13 repelling beads joined by 18 springs

Classical beads a to m move in a plane. Each of the springs ab, aj, bc, bm, cd, cl, de, dl, ef, ek, fg, gh, gm, hi, hl, ij, il, jk has the energy r²/2, and each of the 78 pairs of beads adds −ln r, r being their distance. Springs can cross. Enclose the lowest energy E₀.

Bounds are rounded outwards (lower ones down, upper ones up), the best c down, and energies in other dimensions up. Unless stated otherwise, gaps come from the printed bounds.

For any w > 0, −ln r ≥ m(w) − wr²/2 with m = (1 + ln w)/2, and equality at w = 1/r². Giving each pair a weight w leaves Σ m(w) plus a quadratic form in the positions, with the matrix Ω = L − L(w), where L is the springs' graph Laplacian and L(w) that of the weights. So Ω ⪰ 0 proves E₀ ≥ Σ m(w).

Equal weights. The degrees are 2, 3, 3, 3, 3, 2, 3, 3, 3, 3, 2, 4, 2, and det(λ − L) = λ(λ − 2)(λ² − 5λ + 5)(λ³ − 9λ² + 23λ − 14)²(λ³ − 11λ² + 35λ − 26). Its lowest nonzero root, 0.8851, must cover the eigenvalue 13w of L(w), so w = 0.06808 (rounded down) and E₀ ≥ −65.80.

Paths. There are 18, 28, 30, 2 pairs at graph distances D = 1, 2, 3, 4. Try w = c/D². By Cauchy–Schwarz a pair's r² is at most D times the sum of r² along a shortest path, so it loads each spring there by c/D, shared equally among such paths. The loads, divided by c, are
bc de gh ij: 1 + 4/2 + 6/3 = 5
ab aj bm ef ek fg gm jk: 1 + 3/2 + (11/2)/3 + 1/4 = 4.5833
cd hi: 1 + 2/2 + 5/3 = 3.6667
cl dl hl il: 1 + 3/2 + 3/3 = 3.5
Loads up to 1 keep Ω ⪰ 0, so c ≈ 0.2000. The unrounded c gives m ≈ −0.3047, −0.9979, −1.4033, −1.6910 and E₀ ≥ −78.91. Testing Ω directly allows c = 0.3266, for −59.79.

Free weights. E is convex in the Gram matrix of the beads, so its minimum in 12 dimensions is easy to find, and its unrounded distances give the best w, here rounded down.
pairs | D | r | w | m | r in 2D
ab aj bm ef ek fg gm jk | 1 | 2.200 | 0.206 | −0.28994 | 2.46
bc de gh ij | 1 | 2.303 | 0.188 | −0.33566 | 1.70
cd hi | 1 | 1.839 | 0.295 | −0.11039 | 2.46
cl dl hl il | 1 | 1.681 | 0.353 | −0.02064 | 1.23
ac ai cm df dk fh hm ik | 2 | 3.418 | 0.0855 | −0.72962 | 2.67
ak am fk fm | 2 | 3.987 | 0.0629 | −0.88310 | 4.80
bd ce gi hj | 2 | 3.739 | 0.0715 | −0.81903 | 4.16
bg bj eg ej | 2 | 3.599 | 0.0771 | −0.78133 | 4.14
bl el gl jl | 2 | 3.351 | 0.089 | −0.70956 | 2.93
ch ci dh di | 2 | 2.869 | 0.121 | −0.55598 | 1.74
ad ah cf ck dm fi hk im | 3 | 4.361 | 0.0525 | −0.97347 | 4.35
ae ag bf bk em fj gk jm | 3 | 4.863 | 0.0422 | −1.08267 | 5.84
al fl kl lm | 3 | 3.979 | 0.0631 | −0.88152 | 3.40
be gj | 3 | 4.719 | 0.0449 | −1.05166 | 5.85
bh bi cg cj dg dj eh ei | 3 | 3.618 | 0.0763 | −0.78654 | 3.17
af km | 4 | 5.638 | 0.0314 | −1.23047 | 6.79
Ω has the diagonal 1.007, 1.803, 1.422, 1.422, 1.803, 1.007, 1.803, 1.422, 1.422, 1.803, 1.007, 1.98, 1.007, and exact elimination finds only the positive pivots 1.01, 1.18, 0.944, 0.977, 1.22, 0.565, 0.754, 0.535, 0.03, 0.01, 0.002, 0.002. So E₀ ≥ −55.64. Weights of 14 digits (0.01 s) give −55.57, and with the best of 150 descents in 2D,
−55.57 ≤ E₀ ≤ −52.35.

Relative to the spring energy, which the virial theorem fixes at 39, the gap is 34% with equal weights, 68% with paths, 19% with the best c and 8.3% with free weights. The relaxed optimum spans 4 dimensions (numerically), with Σx² = 28.7, 28.7, 14.1, 8.36 along its principal axes. The trial has Σx² = 43.2, 43.2. Of the gap, from unrounded values, 1.6% is the quadratic form Ω, and the tangents lose 98.4%, led by the rows of ch (23.0%), ac (12.9%) and cl (10.1%). The best energies found in 1D (−29.77) and in 3D (−54.50) obey the same bound.